Sums of squares for a spin-½ chain with XZX and ZZ terms

Each site n ∈ ℤ has a spin ½, with Pauli matrices Xₙ, Yₙ, Zₙ, and

H = Σₙ [XₙZₙ₊₁Xₙ₊₂ − 0.5 ZₙZₙ₊₁].

Bound the ground-state energy per site, e, by writing H as a constant plus squares.

Bounds are rounded outwards (lower ones down, upper ones up), but values after ≈ are rounded to the nearest. Gaps come from the printed numbers, unless stated otherwise.

Term by term, e ≥ −1.5. Anticommuting terms do better: (X₁Z₂X₃ − 0.5Z₁Z₂)² = 1.25, so e ≥ −√1.25 ≥ −1.119.

A square A†A has a nonnegative mean, and a Pauli string's lies in [−1, 1]. Write ≃ for equality once summed over translates.
A = 8 − 2Z₁Z₂ − 2Z₃Z₄ + 7X₁Z₂X₃ has A†A = 121 − 32Z₁Z₂ − 32Z₃Z₄ + 112X₁Z₂X₃ + 8Z₁Z₂Z₃Z₄ ≃ 121 − 64Z₁Z₂ + 112X₁Z₂X₃ + 8Z₁Z₂Z₃Z₄.
B = 2 − 8Z₂Z₃ + 2Z₄Z₅ − 7iX₁Y₃ has B†B = 121 − 32Z₂Z₃ + 8Z₄Z₅ + 112X₁Z₂X₃ − 32Z₂Z₃Z₄Z₅ ≃ 121 − 24Z₁Z₂ + 112X₁Z₂X₃ − 32Z₁Z₂Z₃Z₄.
The summand of H is then ≃ (1/140) A†A + (1/560) B†B − 121/112, so e ≥ −121/112 ≈ −1.0804.

A better choice:
C = 1 + Z₁Z₂ − 8Z₂Z₃ + 2Z₄Z₅ − 8iX₁Y₃ + iY₁X₃ has C†C = 135 + 2Z₁Z₂ − 16Z₂Z₃ + 4Z₄Z₅ − 32Z₁Z₃ + 130X₁Z₂X₃ + 32Y₁Z₂Y₃ − 32Z₂Z₃Z₄Z₅ + 4Z₁Z₂Z₄Z₅ ≃ 135 − 10Z₁Z₂ − 32Z₁Z₃ + 130X₁Z₂X₃ + 32Y₁Z₂Y₃ − 32Z₁Z₂Z₃Z₄ + 4Z₁Z₂Z₄Z₅.
D = 5 − Z₂Z₃ − iY₁X₃ − 3Z₁Z₃ − 4X₁Z₂X₃ + 9X₃Z₄X₅ has D†D = 133 − 2Z₁Z₂ − 10Z₂Z₃ − 30Z₁Z₃ − 40X₁Z₂X₃ − 26Y₁Z₂Y₃ + 90X₃Z₄X₅ − 72X₁Z₂Z₄X₅ ≃ 133 − 12Z₁Z₂ − 30Z₁Z₃ + 50X₁Z₂X₃ − 26Y₁Z₂Y₃ − 72X₁Z₂Z₄X₅.
E = 1 − 9Z₁Z₂ + 3Z₄Z₅ − 8iY₁X₃ − X₃Z₄X₅ has E†E = 156 − 18Z₁Z₂ + 6Z₄Z₅ + 144X₁Z₂X₃ − 2X₃Z₄X₅ − 54Z₁Z₂Z₄Z₅ + 18Z₁Z₂X₃Z₄X₅ ≃ 156 − 12Z₁Z₂ + 142X₁Z₂X₃ − 54Z₁Z₂Z₄Z₅ + 18Z₁Z₂X₃Z₄X₅.
F = 6 − Z₂Z₃ − Z₃Z₄ + 4X₁Z₂X₃ − X₂Z₃X₄ + 3X₃Z₄X₅ has F†F = 64 − 12Z₂Z₃ − 12Z₃Z₄ + 2Z₂Z₄ + 48X₁Z₂X₃ − 12X₂Z₃X₄ + 36X₃Z₄X₅ − 8X₁Y₂Y₃X₄ − 6X₂Y₃Y₄X₅ + 24X₁Z₂Z₄X₅ ≃ 64 − 24Z₁Z₂ + 2Z₁Z₃ + 72X₁Z₂X₃ − 14X₁Y₂Y₃X₄ + 24X₁Z₂Z₄X₅.
G = 11 − Z₁Z₂ − 2Z₂Z₃ − 2Z₃Z₄ − 2Z₄Z₅ + 9X₂Z₃X₄ + X₃Z₄X₅ has G†G = 216 − 22Z₁Z₂ − 44Z₂Z₃ − 44Z₃Z₄ − 44Z₄Z₅ + 4Z₁Z₃ + 8Z₂Z₄ + 8Z₃Z₅ + 198X₂Z₃X₄ + 22X₃Z₄X₅ + 4Z₁Z₂Z₃Z₄ + 18X₂Y₃Y₄X₅ + 8Z₂Z₃Z₄Z₅ + 4Z₁Z₂Z₄Z₅ − 2Z₁Z₂X₃Z₄X₅ ≃ 216 − 154Z₁Z₂ + 20Z₁Z₃ + 220X₁Z₂X₃ + 18X₁Y₂Y₃X₄ + 12Z₁Z₂Z₃Z₄ + 4Z₁Z₂Z₄Z₅ − 2Z₁Z₂X₃Z₄X₅.
The summand of H is then ≃ 0.0008 C†C + 0.001 D†D + 0.00025 E†E + 0.0032 F†F + 0.00259 G†G − 1.04424 − 0.00134 Z₁Z₂ − 0.0026 Z₁Z₃ + 0.0103 X₁Z₂X₃ + 0.0004 Y₁Z₂Y₃ − 0.00182 X₁Y₂Y₃X₄ − 0.00548 Z₁Z₂Z₃Z₄ − 0.0048 X₁Z₂Z₄X₅ − 0.00006 Z₁Z₂Z₄Z₅ + 0.00068 Z₁Z₂X₃Z₄X₅, so e ≥ −1.07172, after subtracting the sizes of the leftover strings.

Matrix-product states of bond dimension χ give e ≤ −0.99999 (χ = 2), −1.0320 (χ = 4) and −1.0322 (χ = 8 to 32). From its unrounded means, the best has ⟨C†C⟩ = 6.8, ⟨D†D⟩ = 11.8, ⟨E†E⟩ = 14, ⟨F†F⟩ = 0.77 and ⟨G†G⟩ = 2.2. With their weights these contribute 0.0054 + 0.0118 + 0.0035 + 0.0025 + 0.0057 = 0.0289 to its excess of about 0.0395 over −1.07172, and the leftover strings the rest. The best product state found has −0.6250, which puts the correlation energy at about 0.4072. Gaps to −1.0322 below are fractions of that.

A semidefinite program finds the best squares built from all strings, of limited length, in a window of sites, with leftover terms of H bounded by their size:

most factors | most sites spanned | window | strings | e ≥ | gap | time
1 | 1 | 4 | 13 | −1.5 | 115% | 0.02 s
1 | 1 | 12 | 37 | −1.5 | 115% | 0.02 s
2 | 2 | 4 | 40 | −1.119 | 21% | 0.02 s
2 | 2 | 10 | 112 | −1.055 | 5.6% | 0.04 s
2 | 3 | 6 | 100 | −1.047 | 3.6% | 0.04 s
3 | 3 | 4 | 112 | −1.119 | 21% | 0.03 s
3 | 3 | 6 | 208 | −1.0383 | 1.5% | 0.1 s
2 | 3 | 10 | 184 | −1.043 | 2.7% | 0.1 s
3 | 3 | 8 | 304 | −1.0353 | 0.76% | 0.3 s
3 | 3 | 12 | 496 | −1.0334 | 0.29% | 1 s
3 | 4 | 6 | 397 | −1.0371 | 1.2% | 0.3 s
4 | 4 | 6 | 640 | −1.0371 | 1.2% | 1 s
4 | 4 | 8 | 1024 | −1.0349 | 0.66% | 9 s

So −1.0334 ≤ e ≤ −1.0322. The lower bound comes from the row (3, 3, 12), by a separate certificate that is not printed. The row (3, 3, 8) falls from −1.0353 to −1.0358 when the squares may not use XₙXₙ₊₁ anywhere, −1.0354 without YₙXₙ₊₁, −1.0354 without XₙYₙ₊₁, −1.0354 without XₙYₙ₊₁Xₙ₊₂ and −1.0354 without Xₙ. Dropping the identity, XₙZₙ₊₁ or ZₙXₙ₊₁ alone widens its unrounded gap by under 3%. Other strings, which it uses no more than these, were not tested.

uncertified mean | best row's optimum | trial state
XₙZₙ₊₁Xₙ₊₂ | −0.961 | −0.966
ZₙZₙ₊₁ | 0.144 | 0.134
ZₙZₙ₊₂ | 0.067 | 0.043
YₙZₙ₊₁Yₙ₊₂ | 0.045 | 0.025
XₙYₙ₊₁Yₙ₊₂Xₙ₊₃ | 0.976 | 0.981
ZₙZₙ₊₁Zₙ₊₂Zₙ₊₃ | 0.042 | 0.027
XₙZₙ₊₁Zₙ₊₃Xₙ₊₄ | 0.958 | 0.964
ZₙZₙ₊₁Zₙ₊₃Zₙ₊₄ | 0.052 | 0.021
ZₙZₙ₊₁Xₙ₊₂Zₙ₊₃Xₙ₊₄ | −0.132 | −0.124